Bounds on the lowest ²Σ⁺ and ⁴Σ⁺ levels of He₂H₂³⁺ (line with spacings R, 2R/3 and R, R = 1.5 bohr)

Three electrons move in the continuum around fixed nuclei: He(1), He(2), H(1) and H(2) lie on a line in that order, with spacings R, 2R/3 and R, where R = 1.5. In atomic units Ĥ = h₁ + h₂ + h₃ + 1/r₁₂ + 1/r₁₃ + 1/r₂₃, with h = −∇²/2 − 2/r_He(1) − 2/r_He(2) − 1/r_H(1) − 1/r_H(2). Energies omit the nuclear repulsion, 2/1 + 1/1.5 + 4/1.5 + 2·2/2.5 + 2/4 ≈ 7.433. The point group is C∞v, of whose rotations about the z axis only multiples of 45° are used to sort the states. In each of the sectors ²Σ⁺ (totally symmetric) and ⁴Σ⁺, the levels are E₀ ≤ E₁ ≤ …, with each multiplet counted once. Enclose E₀.

Bounds are rounded outwards (lower ones and ρ down, upper ones up). Percentage gaps come from the printed numbers.

The simplest bound unites the centres. With the hydrogen-like g_A = −∇²/2 − 6/r_A, h = (1/3)g_He(1) + (1/3)g_He(2) + (1/6)g_H(1) + (1/6)g_H(2), so dropping the repulsion and filling each g's shells gives at least −40.5 for doublets (1s² 2s) and −27 for quartets (1s 2s 2p). The states of h below −0.82 are counted by the eigenvalues above 1 of its Birman–Schwinger kernel. Expanding that in 2024 Sturmians, with a bound on the rest, shows that eigenvalue number 32 is at most 0.98, so there are only 31: 11×σ + 6×π + 3×δ + φ. Gaussian orbitals |i⟩ approximate those, and 5×σ + 3×π + δ more allow for correlation. Bounds on their residuals prove h ≥ Σ eᵢ|i⟩⟨i| − 0.82(1 − P), where P projects on all 44. These are the main ones used below, with their radius about the centre of charge, their mean inverse distance from each kind of centre (which shows where they sit) and their e:

orbital | √⟨r²⟩ | ⟨1/r_He(1)⟩ | ⟨1/r_He(2)⟩ | ⟨1/r_H(1)⟩ | ⟨1/r_H(2)⟩ | e
1σ | 0.916 | 0.84 | 1.92 | 0.96 | 0.39 | −4.782
2σ | 1.59 | 1.79 | 0.88 | 0.67 | 0.32 | −3.813
3σ | 1.79 | 0.54 | 0.87 | 1.10 | 0.82 | −2.778
1π | 1.67 | 0.58 | 0.78 | 0.62 | 0.36 | −2.409
4σ | 2.2 | 0.59 | 0.63 | 0.65 | 0.41 | −1.926
5σ | 2.5 | 0.42 | 0.59 | 0.61 | 0.85 | −1.893
6σ | 3.1 | 0.60 | 0.47 | 0.36 | 0.35 | −1.532
1δ | 2.6 | 0.40 | 0.46 | 0.42 | 0.31 | −1.466
1φ | 3.8 | 0.28 | 0.31 | 0.29 | 0.25 | −0.960

Without repulsion a configuration has its bare energy, the sum of its e. Bazley's projection restores part of the repulsion: by Cauchy–Schwarz, 1/r₁₂ is at least the operator that is (Q r₁₂ Q)⁻¹ on a set Q of orbital pairs and 0 elsewhere. One use of it is to split Ĥ into pairs, as half the sum of hᵢ + hⱼ + 2/rᵢⱼ. Each term is then above −7.430 (³Σ⁺) as a triplet and −7.746 (¹Σ⁺) as a singlet. That gives (3/4)(−7.430 − 7.746) ≥ −11.382 for doublets, which have on average 3/2 pairs of each kind, and (3/2)(−7.430) ≥ −11.145 for quartets, whose three pairs are all triplets. With the three projected repulsions kept together, a state with an electron outside P is only known to lie above the other two electrons' bound plus that electron's −0.82. That is a ceiling on the bounds, at −8.558 − 0.82 = −9.378 for doublets and −7.997 − 0.82 = −8.817 for quartets. With all pairs in Q, the sectors with the lowest bounds are:

sector | lowest configuration | bare | configurations | E₀ ≥
²Σ⁺ | (1σ)² 2σ | −4.782 − 4.782 − 3.813 = −13.377 | 3328 | −11.030
²Π | (1σ)² 1π | −4.782 − 4.782 − 2.409 = −11.973 | 4741 | −9.816
²Δ | (1σ)² 1δ | −4.782 − 4.782 − 1.466 = −11.030 | 3508 | ceiling
²Φ | (1σ)² 1φ | −4.782 − 4.782 − 0.960 = −10.524 | 2349 | ceiling
²Σ⁻ | 1σ (1π)² | −4.782 − 2.409 − 2.409 = −9.600 | 1968 | ceiling
⁴Σ⁺ | 1σ 2σ 3σ | −4.782 − 3.813 − 2.778 = −11.373 | 1412 | −9.826
⁴Π | 1σ 2σ 1π | −4.782 − 3.813 − 2.409 = −11.004 | 2245 | −9.319
⁴Δ | 1σ 2σ 1δ | −4.782 − 3.813 − 1.466 = −10.061 | 1628 | ceiling
⁴Σ⁻ | 1σ (1π)² | −4.782 − 2.409 − 2.409 = −9.600 | 1076 | ceiling
⁴Φ | 1σ 2σ 1φ | −4.782 − 3.813 − 0.960 = −9.555 | 1085 | ceiling

The next bare energies in ²Σ⁺ are 1σ (2σ)² at −12.408, (1σ)² 3σ at −12.342 and (1σ)² 4σ at −11.490. The next bare energies in ⁴Σ⁺ are 1σ 2σ 4σ at −10.521, 1σ 2σ 5σ at −10.488 and 1σ 2σ 6σ at −10.127. With Q limited to pairs of the lowest orbitals (87 s in all), the ceiling and the first two levels' bounds are:

orbitals | ²Σ⁺ ceiling | E₀ ≥ | E₁ ≥ | ⁴Σ⁺ ceiling | E₀ ≥ | E₁ ≥
2 | −9.479 | −11.438 | −11.223 | −8.866 | −10.825 | −9.973
3 | −9.456 | −11.193 | −10.563 | −8.851 | −9.958 | −9.925
5 | −9.449 | −11.186 | −10.556 | −8.851 | −9.958 | −9.925
7 | −9.434 | −11.153 | −10.421 | −8.841 | −9.886 | −9.554
12 | −9.431 | −11.138 | −10.408 | −8.837 | −9.877 | −9.313
18 | −9.425 | −11.128 | −10.399 | −8.836 | −9.871 | −9.109
31 | −9.420 | −11.116 | −10.389 | −8.832 | −9.862 | −9.096
37 | −9.408 | −11.095 | −10.369 | −8.828 | −9.853 | −9.087
44 | −9.378 | −11.030 | −10.323 | −8.817 | −9.826 | −9.053

For a normalized ψ of K symmetrized correlated Gaussians, λ = ⟨Ĥ⟩ is an upper bound and r = (Ĥ − λ)ψ is the residual. If λ < ρ ≤ E₁, then (Ĥ − E₀)(Ĥ − ρ) ≥ 0, which gives Temple's E₀ ≥ λ − ‖r‖²/(ρ − λ). Even with half its kinetic energy, h is certified to stay above −7.4. So with T the electrons' kinetic energy and any s > 0, Ĥ + c ≥ (T + s)/2 for c = 22.2 + s/2. Dividing the product by Ĥ + c discounts the residual's short wavelengths, and gives the weighted bound E₀ ≥ λ − μ(ρ + c)/(ρ − λ) for a certified μ ≥ 2⟨r|(T + s)⁻¹|r⟩. Both norms are rounded up far enough to cover the rounding of λ.

²Σ⁺ has ρ = −10.323, s = 5 and c = 24.7:

K | λ | ‖r‖² | μ | Temple's bound | weighted bound | seconds
4 | −10.666 | 11.3 | 0.299 | −43.7 | −23.199 | 0.4
8 | −10.806 | 9.37 | 0.171 | −30.3 | −15.896 | 0.9
16 | −10.877 | 7.07 | 0.102 | −23.7 | −13.525 | 2.1
32 | −10.920 | 4.75 | 0.0387 | −18.88 | −11.852 | 5.9
64 | −10.936 | 2.93 | 0.0142 | −15.72 | −11.270 | 18
128 | −10.9412 | 1.64 | 0.00406 | −13.60 | −11.0357 | 63
256 | −10.9427 | 0.881 | 0.00102 | −12.37 | −10.9664 | 240

In the last row ρ − λ = 0.6197, so the weighted bound subtracts 0.00102·14.377/0.6197 ≤ 0.0237.

⁴Σ⁺ has ρ = −9.053, s = 5 and c = 24.7:

K | λ | ‖r‖² | μ | Temple's bound | weighted bound | seconds
4 | −9.594 | 11.1 | 0.282 | −30.2 | −17.751 | 0.4
8 | −9.701 | 7.63 | 0.125 | −21.5 | −12.720 | 0.9
16 | −9.755 | 6.17 | 0.0683 | −18.55 | −11.278 | 2.2
32 | −9.786 | 3.88 | 0.0243 | −15.08 | −10.305 | 5.9
64 | −9.796 | 2.34 | 0.00828 | −12.95 | −9.971 | 19
128 | −9.7995 | 1.16 | 0.00203 | −11.36 | −9.8421 | 68
256 | −9.8003 | 0.597 | 0.000503 | −10.600 | −9.8109 | 240

In the last row ρ − λ = 0.7473, so the weighted bound subtracts 0.000503·15.647/0.7473 ≤ 0.0106.

Here are the lower bounds together. In brackets is each one's gap to the best upper bound, relative to the ionization energy (the ion's ground energy, from a separate trial function, less this level's upper bound: −8.509 + 10.942 = 2.433 for ²Σ⁺) and the mean electron repulsion (1.462 for ⁴Σ⁺).

method | ²Σ⁺ | ⁴Σ⁺
united centres | −40.5 (1215%) | −27 (1176%)
bare | −13.377 (100%) | −11.373 (108%)
pairs | −11.382 (18%) | −11.145 (92%)
Bazley, 44 orbitals | −11.030 (3.6%) | −9.826 (1.8%)
Temple | −12.37 (59%) | −10.600 (55%)
weighted | −10.9664 (0.97%) | −9.8109 (0.73%)
E₀ ∈ | [−10.9664, −10.9427] | [−9.8109, −9.8003]

⁴Σ⁺ − ²Σ⁺ is in [1.1318, 1.1661], and the first row whose bound on ⁴Σ⁺ proves that order is "Bazley, 44 orbitals". Adding at least 7.433 for the centres puts ²Σ⁺ above −3.534, at least 1.313 above separated ground-state He + He⁺ + H⁺ + H⁺ (at most −(2 − 5/16)² − 2 ≤ −4.847, by a screened 1s² trial function). Adding at least 7.433 for the centres puts ⁴Σ⁺ above −2.378, at least 2.122 above separated ground-state He⁺ + He⁺ + H + H⁺ (−2 − 2 − 1/2 = −4.5). The lowest doublet is ²Σ⁺, as the same methods give ²Π ≥ −9.816 and at least −9.378 in every other sector. The lowest quartet is ⁴Σ⁺, as the same methods give ⁴Π ≥ −9.319 and at least −8.817 in every other sector. The last trial functions have these means, which are not bounds (Σ runs over the electrons or their pairs, and equivalent centres are averaged):

state | kinetic energy | r₁₂ | Σ1/rᵢⱼ | Σ1/r_He(1) | Σ1/r_He(2) | Σ1/r_H(1) | Σ1/r_H(2)
²Σ⁺ | 5.527 | 1.76 | 2.201 | 3.300 | 4.116 | 2.662 | 1.179
⁴Σ⁺ | 5.856 | 2.49 | 1.462 | 3.045 | 3.411 | 2.481 | 1.724